Inner projections for two particles in a two-dimensional trap, with Lorentzian repulsion

Two particles in ℝ² have H = ½(p₁² + p₂² + r₁² + r₂²) + V in oscillator units, with V = 8/(4 + r²) at distance r. E is the lowest level with relative angular momentum 4 (as for bosons) and an unexcited centre of mass.

Bounds are rounded outwards (lower ones down, upper ones up). Gaps come from the printed numbers.

Write the state as f(r) times the free r⁴ exp(−r²/4). On f, H = 6 + K + V, and means ⟨…⟩ have the weight r⁹ exp(−r²/2). Here Krᵏ = k rᵏ − k(k + 8) rᵏ⁻², so Kr² = −20 + 2r² and Kr³ = −33r + 3r³. Its levels are 0, 2, 4, … ⟨Krᵏ⟩ = 0 and ⟨r⟩ = μ = (315/128)√(π/2) ≈ 3.084328 give ⟨r²⟩ = 10, ⟨r³⟩ = 11μ, ⟨r⁴⟩ = 120, ⟨r⁵⟩ = 143μ, ⟨r⁶⟩ = 1680, ⟨r⁷⟩ = 2145μ and ⟨r⁸⟩ = 26880.

Schwarz's inequality gives V ≥ |g⟩⟨g|/⟨g²/V⟩ for any g. Choosing g = (K − ε)f makes this weaker repulsion solvable: it lifts as many of K's levels above ε as the quadratic form G = ⟨fg⟩ + ⟨g²/V⟩ has negative directions. Try f = 1, with Kf = 0 and 1/V = (4 + r²)/8:
⟨(4 + r²)f²⟩ = ⟨4 + r²⟩ = 4 + 10 = 14.
So G = (7/4)ε² − ε, negative from 0 to 0.571. Hence E − 6 ≥ 0.571.

At ε = 0.611, one level must be lifted:
f = 1 + 0.053r² − 0.0049r³
g = −1.671 + 0.1617r + 0.073617r² − 0.0117061r³
⟨fg⟩ ≈ ⟨−1.671 + 0.1617r − 0.014946r² + 0.0050519r³ + 0.0031094r⁴ − 0.00098115r⁵ + 0.00005736r⁶⟩ ≈ −1.1136
⟨g²/V⟩ ≈ ⟨1.3961 − 0.2702r + 0.23909r² − 0.036085r³ − 0.026668r⁴ + 0.0070044r⁵ + 0.00027273r⁶ − 0.00021544r⁷ + 0.000017129r⁸⟩ ≈ 1.1118.
G ≈ −0.0018 < 0, so E − 6 ≥ 0.611. Bazley's projection on 1, 2, 4, 8 and 16 of K's eigenfunctions gives 0.571, 0.6080, 0.61207, 0.6122356 and 0.612237160.

Building f from the first n of 1, r², r³, …, with Rayleigh–Ritz in the same, encloses E − 6. Gaps are relative to V's shift of this level, about 0.612.
n | lower | upper | gap | time
2 | 0.6080 | 0.6130 | 0.82% | 8 ms
3 | 0.61196 | 0.61227 | 0.051% | 9 ms
4 | 0.612227 | 0.612238 | 0.0018% | 10 ms
6 | 0.61223698 | 0.61223718 | 3.3×10⁻⁵% | 20 ms
8 | 0.612237150 | 0.612237163 | 2.1×10⁻⁶% | 30 ms
So, with Bazley's lower bound, 6.612237160 ≤ E ≤ 6.612237163.